Slicing a valley into transverse oscillators

(a) A particle in two dimensions has H = −∇² + V with V = x⁴/2 + x + 4(y − x²/4)² (ħ²/2m = 1). E₀ is its lowest energy. Bound E₀ from below by solving for y at fixed x, and from above by a trial state.
(b) As in (a), with V = x⁴ + x + 4(y − x²/4)².
(c) As in (a), with V = 4x⁴ + x + 4(y − x²/4)².

Bounds are rounded outwards (lower ones down, upper ones up). Gaps and percentages come from the rounded numbers as printed.

(a) At fixed x the y oscillator has energy at least 2. So E₀ is at least the lowest level of a particle on the line, for which now V = x⁴/2 + x + 2. For real W(x), integrating ‖ψ′ + Wψ‖² by parts gives H = A†A + U, with A = d/dx + W and U = V + W′ − W². As A†A ≥ 0, E₀ ≥ inf U, and a number lies under U if the difference can be written with no negative term.

With W = ax², U = (1/2 − a²)x⁴ + (2a + 1)x + 2, and inf U is largest near a = −0.500. For W = −x²/2,
  W′ = −x and W² = x⁴/4
  U = x⁴/4 + 2
  U − 2 = x⁴/4 ≥ 0
so E₀ ≥ 2.

With W = bx + a, U = x⁴/2 − b²x² + (1 − 2ab)x − a² + b + 2, and inf U is largest near a = 0.537 and b = 0.932. For W = x + 1/2,
  W′ = 1 and W² = x² + x + 1/4
  U = x⁴/2 − x² + 11/4
  U − 9/4 = x⁴/2 − x² + 1/2 = (1/2)(x² − 1)² ≥ 0
so E₀ ≥ 9/4 = 2.25.

With W = kx² + bx + a, U = (1/2 − k²)x⁴ − 2bkx³ − (2ak + b²)x² + (−2ab + 2k + 1)x − a² + b + 2, and inf U is largest near a = 0.407, b = 0.714 and k = −0.318. For W = −3x²/10 + 7x/10 + 2/5,
  W′ = 7/10 − 3x/5 and W² = 9x⁴/100 − 21x³/50 + x²/4 + 14x/25 + 4/25
  U = 41x⁴/100 + 21x³/50 − x²/4 − 4x/25 + 127/50
  U − 121/50 = 41x⁴/100 + 21x³/50 − x²/4 − 4x/25 + 3/25 = (x + 1)²[(1/3)(x − 3/5)² + 23x²/300] + x²/50 ≥ 0
so E₀ ≥ 121/50 = 2.42.

Upper bound, in the plane. Under ψ², let x and y − κx²/4 be independent Gaussians with variances α and β, and means x₀ and 0. The Gaussian has ⟨H⟩ = 1/(4α) + 1/(4β) + κ²(x₀² + α)/(16β) + x₀⁴/2 + 3x₀²α + 3α²/2 + x₀ + 4β + (1 − κ)²(x₀⁴/4 + 3x₀²α/2 + 3α²/4), and α = 3/8, β = 1/4, κ = 5/8 and x₀ = −3/8 give E₀ ≤ 2/3 + 1 + 825/16384 + 33/8192 + 1 + 27945/1048576 < 2.75.

So 2.42 ≤ E₀ ≤ 2.75, a gap of 10% of the zero-point energy (3.30). Numerically (uncertified) E₀ ≈ 2.700. On the same scale the lower bounds 2.00, 2.25 and 2.42 miss it by 21%, 14% and 8.5%, and the upper by 1.5%. The problem on the line has its level near 2.639, so slicing causes 22% of the best lower bound's miss.

(b) At fixed x the y oscillator has energy at least 2. So E₀ is at least the lowest level of a particle on the line, for which now V = x⁴ + x + 2.

With W = ax, U = x⁴ − a²x² + x + a + 2, and inf U is largest near a = 0.794. For W = x,
  W′ = 1 and W² = x²
  U = x⁴ − x² + x + 3
  U − 31/16 = x⁴ − x² + x + 17/16 = (x² − 3/4)² + (1/2)(x + 1)² ≥ 0
so E₀ ≥ 31/16 > 1.93.

With W = bx + a, U = x⁴ − b²x² + (1 − 2ab)x − a² + b + 2, and inf U is largest near a = 0.451 and b = 1.11. For W = x + 1/2,
  W′ = 1 and W² = x² + x + 1/4
  U = x⁴ − x² + 11/4
  U − 5/2 = x⁴ − x² + 1/4 = (x² − 1/2)² ≥ 0
so E₀ ≥ 5/2 = 2.5.

With W = kx² + bx + a, U = (1 − k²)x⁴ − 2bkx³ − (2ak + b²)x² + (−2ab + 2k + 1)x − a² + b + 2, and inf U is largest near a = 0.327, b = 0.947 and k = −0.327. For W = −x²/5 + x + 2/5,
  W′ = 1 − 2x/5 and W² = x⁴/25 − 2x³/5 + 21x²/25 + 4x/5 + 4/25
  U = 24x⁴/25 + 2x³/5 − 21x²/25 − x/5 + 71/25
  U − 13/5 = 24x⁴/25 + 2x³/5 − 21x²/25 − x/5 + 6/25 = (24/25)(x² + 5x/24 − 1/2)² + 47x²/600 ≥ 0
so E₀ ≥ 13/5 = 2.6.

Upper bound, in the plane. The Gaussian has ⟨H⟩ = 1/(4α) + 1/(4β) + κ²(x₀² + α)/(16β) + x₀⁴ + 6x₀²α + 3α² + x₀ + 4β + (1 − κ)²(x₀⁴/4 + 3x₀²α/2 + 3α²/4), and α = 1/3, β = 1/4, κ = 1/2 and x₀ = −1/4 give E₀ ≤ 3/4 + 1 + 19/768 + 163/768 + 1 + 355/12288 = 12353/4096 < 3.02.

So 2.60 ≤ E₀ ≤ 3.02, a gap of 12% of the zero-point energy (3.44). Numerically (uncertified) E₀ ≈ 2.969. On the same scale the lower bounds 1.93, 2.50 and 2.60 miss it by 30%, 14% and 11%, and the upper by 1.5%. The problem on the line has its level near 2.931, so slicing causes 10% of the best lower bound's miss.

(c) At fixed x the y oscillator has energy at least 2. So E₀ is at least the lowest level of a particle on the line, for which now V = 4x⁴ + x + 2.

With W = ax, U = 4x⁴ − a²x² + x + a + 2, and inf U is largest near a = 1.41. For W = x,
  W′ = 1 and W² = x²
  U = 4x⁴ − x² + x + 3
  U − 5/2 = 4x⁴ − x² + x + 1/2 = (x + 1/2)²[4(x − 1/2)² + 1] ≥ 0
so E₀ ≥ 5/2 = 2.5.

With W = bx + a, U = 4x⁴ − b²x² + (1 − 2ab)x − a² + b + 2, and inf U is largest near a = 0.304 and b = 1.65. For W = 7x/4 + 1/4,
  W′ = 7/4 and W² = 49x²/16 + 7x/8 + 1/16
  U = 4x⁴ − 49x²/16 + x/8 + 59/16
  U − 3 = 4x⁴ − 49x²/16 + x/8 + 11/16 = 4(x² − 2/5)² + (11/80)(x + 5/11)² + 21/1100 ≥ 0
so E₀ ≥ 3.

Upper bound, in the plane. The Gaussian has ⟨H⟩ = 1/(4α) + 1/(4β) + κ²(x₀² + α)/(16β) + 4x₀⁴ + 24x₀²α + 12α² + x₀ + 4β + (1 − κ)²(x₀⁴/4 + 3x₀²α/2 + 3α²/4), and α = 1/5, β = 1/4, κ = 2/5 and x₀ = −1/10 give E₀ ≤ 5/4 + 1 + 21/2500 + 1071/2500 + 1 + 11889/1000000 < 3.70.

So 3.00 ≤ E₀ ≤ 3.70, a gap of 18% of the zero-point energy (3.95). Numerically (uncertified) E₀ ≈ 3.648. On the same scale the lower bounds 2.50 and 3.00 miss it by 29% and 16%, and the upper by 1.3%. The problem on the line has its level near 3.631, so slicing causes 2.6% of the best lower bound's miss.